Glauber dynamics of the Ising antiferromagnet in a field on the Shastry–Sutherland lattice

Every site of the Shastry–Sutherland lattice (each site has 4 axial bonds and 1 diagonal bond) has a spin + or −. A configuration's weight has a factor 4/5 per axial bond with equal spins, 1/6 per diagonal bond with equal spins and 2 per +. At rate 1 each site is redrawn given the rest. Bound the generator's least nonzero decay rate Δ, for all large periodic systems whose sides are multiples of 6 cells.

All bounds and ranges are rounded outwards (lower limits down, upper ones up). The percentage width comes from the printed bounds.

Dobrushin's bound. A one-site difference between two coupled copies heals at rate 1. It spreads to a neighbour no faster than its influence, the total variation by which it changes that neighbour's law. So Δ ≥ 1 − Σ influence. Throughout, outside neighbours are treated as independent, even if shared or adjacent, which only adds cases. A site's law, as one neighbour (the partner) changes, with one row for each value of its odds:
other neighbours | odds +:− without the partner | P(+) if the partner is +, − | influence (decimals rounded up)
axial bond:
axial +++, diagonal + | 64:375 | 256/2131, 16/91 | 0.0557
axial +++, diagonal − | 768:125 | 3072/3697, 192/217 | 0.0539
axial ++−, diagonal + | 4:15 | 16/91, 1/4 | 27/364
axial ++−, diagonal − | 48:5 | 192/217, 12/13 | 108/2821
axial +−−, diagonal + | 5:12 | 1/4, 25/73 | 27/292
axial +−−, diagonal − | 15:1 | 12/13, 75/79 | 27/1027
axial −−−, diagonal + | 125:192 | 25/73, 625/1393 | 0.1063
axial −−−, diagonal − | 375:16 | 75/79, 1875/1939 | 0.0177
diagonal bond:
axial ++++ | 512:625 | 256/2131, 3072/3697 | 0.7109
axial +++− | 32:25 | 16/91, 192/217 | 2000/2821
axial ++−− | 2:1 | 1/4, 12/13 | 35/52
axial +−−− | 25:8 | 25/73, 75/79 | 3500/5767
axial −−−− | 625:128 | 625/1393, 1875/1939 | 0.5184
With the largest influences rounded up, 1 − (4·0.1063 + 1·0.7109) is about −0.14, so it fails.

Pairs. Minus the generator is a sum H of projectors hₓ = 1 − (conditional average over site x), which commute unless adjacent, so H² ≥ H + Σ{h,h′} over bonds. Also {h,h′} ≥ −c(h + h′), with c the two sites' maximal correlation given the rest. The largest distinct values:
bond | their odds without each other | joint weights | c²
axial | 125:192, 125:192 | [[15625,30000], [30000,36864]] | 0.01128
diagonal | 512:625, 512:625 | [[262144,1920000], [1920000,390625]] | 0.5053
So the largest c on each bond equals the largest influence, and this gains nothing on Dobrushin.

The coefficient of h may depend on the other sites, which h leaves alone. An exact check shows {h,h′} + ah + a′h′ ≥ 0 with these a, listed by the site's odds without its partner, for partner +, −:
axial bond: 64:375 → 0.054, 0.056; 768:125 → 0.065, 0.056; 125:192 → 0.094, 0.115; 375:16 → 0.018, 0.022; 4:15 → 0.07, 0.076; 48:5 → 0.05, 0.038; 5:12 → 0.087, 0.095; 15:1 → 0.027, 0.033
diagonal bond: 512:625 → 0.736, 0.694; 625:128 → 0.493, 0.863; 32:25 → 0.685, 0.746; 2:1 → 0.627, 0.823; 25:8 → 0.573, 0.837
Over its bonds, a site's a add up, for example, to 0.056 + 3·0.07 + 0.685 = 0.951 amid axial +++−, diagonal +; 2·0.076 + 2·0.087 + 0.627 = 0.953 amid axial ++−−, diagonal +; 0.056 + 3·0.05 + 0.746 = 0.952 amid axial +++−, diagonal −; 2·0.038 + 2·0.027 + 0.823 = 0.953 amid axial ++−−, diagonal −; 0.094 + 3·0.095 + 0.573 = 0.952 amid axial +−−−, diagonal +; 0.018 + 3·0.033 + 0.837 = 0.954 amid axial +−−−, diagonal −; 4·0.115 + 0.493 = 0.953 amid axial −−−−, diagonal +. The largest possible sum is 0.954, so Δ ≥ 0.046.

Clusters. A semidefinite program shares the products in H² among the bonds and the connected sets of k sites, so that each set's Σb{h,h′} + Σah is ≥ 0 for every boundary. Then Δ ≥ 1 − Σa, summed over the sets that contain a site.
k | shapes | boundary cases | Δ ≥ (each a constant) | Δ ≥ (each a depends on the neighbours) | unknowns in the latter | seconds
2 | 2 | 51 | fails (≈ −0.14) | 0.0496 | 26 | 0.03
3 | 3 | 487 | 0.267 | 0.285 | 143 | 0.7
Without the positive products of non-neighbours, k = 3 gives 0.281.

Upper bound. Δ ≤ ⟨H²⟩/⟨H⟩ for any test function. Take Σεₓuₓ, with u = 1, −1 on +, − and ε having phases in multiples of π/3 whose differences have mean cosine 0 on axial bonds and −1 on diagonal bonds (averaging over the pattern's symmetric images gives every such bond that mean). With dₓ = hₓuₓ, the ratio is 1 + 2Σ_bonds Re(ε*ε′)⟨dd′⟩/Σ_sites |ε|²⟨d²⟩. Each average lies between its extremes over all boundary conditions of a surrounding patch:
patch | ⟨d²⟩ | ⟨dd′⟩ axial | ⟨dd′⟩ diagonal | Δ ≤
9 sites (0.01 s) | 0.478 to 0.649 | 0.0255 to 0.044 | 0.348 to 0.365 | 0.464
14 sites (0.02 s) | 0.491 to 0.597 | 0.0263 to 0.0408 | 0.348 to 0.365 | 0.418
20 sites (0.5 s) | 0.521 to 0.551 | 0.0287 to 0.0361 | 0.355 to 0.36 | 0.356
Per cell, the last is 1 + (−4·0.355)/(4·0.551). So 0.285 ≤ Δ ≤ 0.356, a width of 20% of the upper bound.